Is PNO linear or bent?

Let ρ be the departure of the P–N–O angle of PNO from 180°, in radians, and model the bend as motion in a whole plane with radius ρ. In cm⁻¹,

H = −3.66∇² + V, V = 15103ρ² + 335ρ⁴.

V was fitted to CCSD(T)/def2-TZVPP energies along a relaxed scan to ρ = 0.8 (rms error 20 cm⁻¹), and K = 3.66 comes from the mass-weighted length of that path's inner part; the rounded numbers define H. Its levels E(n, ℓ) have n radial nodes and angular momentum ℓ. Bound γ = 1 − 4[E(0,1) − E(0,0)]/[E(1,0) − E(0,0)], which is −1 for a harmonic linear molecule and +1 for a rigidly bent one. All claims are about this model, not about experiment.

Bounds, including derived ones, are rounded outwards (lower ones down, upper ones up). Slacks come from the printed numbers.

V is lowest at 180°, with harmonic quantum 2√(3.66·15103) = 470.2. Put t = ρ². The uncertainty relation in sector ℓ is ⟨−∇²⟩⟨t⟩ ≥ (ℓ + 1)², so a line under V(t) gives a bound. V exceeds its tangent at t = b by 335(t − b)². For ℓ = 0, b = 0.02 gives −0.1340 + 2√(3.66·15116.4), so E(0,0) ≥ 470.295. For ℓ = 1, b = 0.03 gives −0.302 + 4√(3.66·15123.1), so E(0,1) ≥ 940.76. For ℓ = 2, b = 0.05 gives −0.838 + 6√(3.66·15136.5), so E(0,2) ≥ 1411.38.

From above, the radial function ρ^p exp(−kt) has ⟨tʲ⟩ = (p + 1)…(p + j)/(2k)ʲ and kinetic energy 2Kk(1 + ℓ²/p), or 2Kk at ℓ = 0. For ℓ = 0, p = 0 and k = 32.1 give kinetic energy 234.97200 and ⟨V⟩ = 235.24922 + 0.16256, so E(0,0) ≤ 470.3838. For ℓ = 1, p = 1 and k = 32.2 give kinetic energy 471.40800 and ⟨V⟩ = 469.03727 + 0.48465, so E(0,1) ≤ 940.9300. For ℓ = 2, p = 2 and k = 32.2 give kinetic energy 707.11200 and ⟨V⟩ = 703.55590 + 0.96929, so E(0,2) ≤ 1411.6372.

Barta's bound, the least local energy Hψ/ψ of a nodeless radial function, can follow the shape of V. The function exp(−32.36376t)(1 + 1.56t)^0.15 has local energy

(470.38 + 1468.09t + 1112.86t² + 482.732t³ + 815.256t⁴)/(1 + 1.56t)²,

which dips to 470.37969 at t = 0 and 470.37975 at t = 0.031. The table gives its minimum, checked by Sturm's theorem, and each bound's slack, which is its distance to the opposite bound in the last row of the final table, relative to the zero-point energy 470.4.

ℓ | Barta's function | bound | slack | slack of the tangent | slack from above
0 | exp(−32.36376t)(1 + 1.56t)^0.15 | 470.3796 | 0.00080% | 0.019% | 9.1×10⁻⁵%
1 | ρ exp(−32.5305t)(1 + 0.919t)^0.43 | 940.9219 | 0.0015% | 0.036% | 0.00025%
2 | ρ² exp(−32.6611t)(1 + 0.703t)^0.74 | 1411.625 | 0.0024% | 0.054% | 0.00023%

E(1,0) has a node, so Barta's bound does not reach it. Write V = −1.83446 + 15152.58ρ² + 335(ρ² − 0.074)², and replace the square of R = ρ² − 0.074 by RPR ≤ R², where P projects on N states of the oscillator in front, as Bazley and Fox do. That lowers every level and leaves a finite matrix. With Ritz values from above, in N + 1 states:

N | E(0,0) | E(0,1) | E(0,2) | E(1,0) | γ | time
1 | [470.302, 470.384] | [940.76, 940.93] | [1411.39, 1411.64] | [1411.22, 1411.80] | [−1.0009, −0.9984] | 9 ms
2 | [470.38337, 470.38338] | [940.92882, 940.92883] | [1411.6361, 1411.6362] | [1411.47, 1411.80] | [−1.00001, −0.99930] | 10 ms
3 | [470.38337, 470.38338] | [940.92882, 940.92883] | [1411.6361, 1411.6362] | [1411.7981, 1411.7982] | [−0.999313, −0.999311] | 10 ms

So in this model PNO is close to the linear limit. E(1,0) − E(0,2), which is zero for an oscillator, lies in [0.16190, 0.16210]; first order in 335ρ⁴ gives 2·335·3.66/15103 = 0.162.

Gaps and ratios use the printed bounds unless stated. Intermediate decimals and uncertified values are each rounded from full precision. The verdict uses the row N = 3.